Ground state of a quantum tree with six Dirichlet ends

The wires are BC, GH, HJ, JK, DO, GO, LO of length 1; AB, BD, CE, DF, FG, HI, JL, CO, FO, LO of length 2. On each, the Hamiltonian is −d²/dx². At an end marked O, ψ = 0. At the vertices A to L, ψ is continuous and its outgoing slopes add up to zero. Bound the lowest level λ₁.

Bounds are rounded outwards (lower ones down, upper ones up), and the tabulated energies are rounded up. Gaps come from the printed bounds.

The total length is 27, and cutting AB, CE, HI or JK would isolate a part from O, so rearrangement onto an interval with one free end gives λ₁ ≥ π²/2916 ≥ 0.00338.

The torsion function w solves −w″ = 1. Its vertex values, named after the vertices, obey Σ(own − neighbour's)/ℓ = Σℓ/2, summed over a vertex's wires, of lengths ℓ:

A − B = 2
−A + 4B − 2C − D = 5
−2B + 4C − E = 5
−B + 4D − F = 5
−C + E = 2
−D + 3F − G = 6
−F + 5G − 2H = 4
−2G + 5H − I − 2J = 4
−H + I = 2
−2H + 5J − 2K − L = 4
−2J + 2K = 1
−J + 4L = 5

So (A, B, C, D, E, F, G, H, I, J, K, L) = (4758, 3970, 3566, 2020, 4354, 2140, 2036, 3232, 4020, 3246, 3443, 1304)/394.

wire | ℓ | w, with x from the first end | maximum | ∫w | ∫w²
AB | 2 | 2379/197 − x²/2 | 12.076 at A | 22.82 | 261.1
BC | 1 | 1985/197 − 207x/394 − x²/2 | 10.08 at B | 9.65 | 93.1
BD | 2 | 1985/197 − 581x/394 − x²/2 | 10.08 at B | 15.87 | 130.1
CE | 2 | 1783/197 + 2x − x²/2 | 11.05 at E | 20.77 | 216.4
DF | 2 | 1010/197 + 227x/197 − x²/2 | 5.791 at x = 227/197 | 11.23 | 63.1
FG | 2 | 1070/197 + 171x/197 − x²/2 | 5.808 at x = 171/197 | 11.27 | 63.5
GH | 1 | 1018/197 + 1393x/394 − x²/2 | 8.203 at H | 6.77 | 46.6
HI | 2 | 1616/197 + 2x − x²/2 | 10.20 at I | 19.07 | 182.6
HJ | 1 | 1616/197 + 211x/394 − x²/2 | 8.346 at x = 211/394 | 8.30 | 69.0
JK | 1 | 1623/197 + x − x²/2 | 8.739 at K | 8.57 | 73.5
JL | 2 | 1623/197 − 577x/394 − x²/2 | 8.239 at J | 12.21 | 78.7
CO | 2 | 1783/197 − 1389x/394 − x²/2 | 9.051 at C | 9.72 | 60.9
DO | 1 | 1010/197 − 1823x/394 − x²/2 | 5.127 at D | 2.65 | 9.2
FO | 2 | 1070/197 − 338x/197 − x²/2 | 5.431 at F | 6.10 | 23.6
GO | 1 | 1018/197 − 1839x/394 − x²/2 | 5.168 at G | 2.67 | 9.3
LO | 2 | 652/197 − 129x/197 − x²/2 | 3.310 at L | 3.98 | 9.8
LO | 1 | 652/197 − 1107x/394 − x²/2 | 3.310 at L | 1.74 | 3.9

For a positive function, the least value of −w″/w is a lower bound (Barta), so λ₁ ≥ 1/max w ≥ 0.08280. As a trial state, w gives λ₁ ≤ ∫w/∫w² ≈ 173.4/1394, at most 0.1244.

Grounding one more vertex (ψ = 0 there) gives a lowest level of at most λ₂. The new torsion function peaks at 10.09 for A, 9.968 for B, 10.05 for C, 127/13 for D, 10.13 for E, 189/17 for F, 270/23 for G, 11.85 for H, 11.97 for I, 11.93 for J, 11.99 for K and 289/24 for L. With D grounded it has A = 9, B = 7, C = 7, E = 9, F = 46/13, G = 60/13, H = 101/13, I = 127/13, J = 103/13, K = 219/26, L = 42/13 and peaks at I, so Barta gives λ₂ ≥ 0.102.

With more digits, the energy of w is 173.371/1394.26 ≈ 0.12435, and its variance is 27/1394.26 − 0.12435² ≈ 0.00390. Temple's inequality needs λ₂ above that energy, so 0.102 is of no use with w. Each further step solves −v″ = w and replaces w by v. The table gives its energy and variance, and Temple's bound both with λ₂ ≥ 0.102 and with λ₂ ≥ 0.144, which an exact count of levels proves.

step | upper | variance | lower, with 0.102 | with 0.144 | smaller gap/upper | time so far
1 | 0.1244 | 0.00390 | no bound | no bound | – | <1 ms
2 | 0.1176 | 0.000230 | no bound | 0.1088 | 7.5% | 4 ms
3 | 0.11547 | 0.000105 | no bound | 0.1117 | 3.3% | 6 ms
4 | 0.11418 | 6.52×10⁻⁵ | no bound | 0.1119 | 2.0% | 9 ms

With the bound on λ₂ at 1.26 times the last energy, this converges slowly. On a wire of length ℓ, a solution of energy k² is fixed by its end values, which allows an exact count. The number of levels below k² is Σ⌊kℓ/π⌋ plus the number of negative Gaussian pivots of the vertex matrix with diagonal Σ cot kℓ and off-diagonals −1/sin kℓ.

Here every kℓ is below π, so only the pivots count.

k | pivots, A to L | count
0.3347 | 1.26, 3.35, 2.63, 3.81, 0.067, 0.975, 4.35, 4.88, 0.732, 3.74, 0.396, 0.364 | 0
0.3348 | 1.26, 3.35, 2.63, 3.81, 0.066, 0.936, 4.24, 4.83, 0.726, 3.67, 0.351, −0.383 | 1

The count alone gives 0.112024 ≤ λ₁ ≤ 0.112092.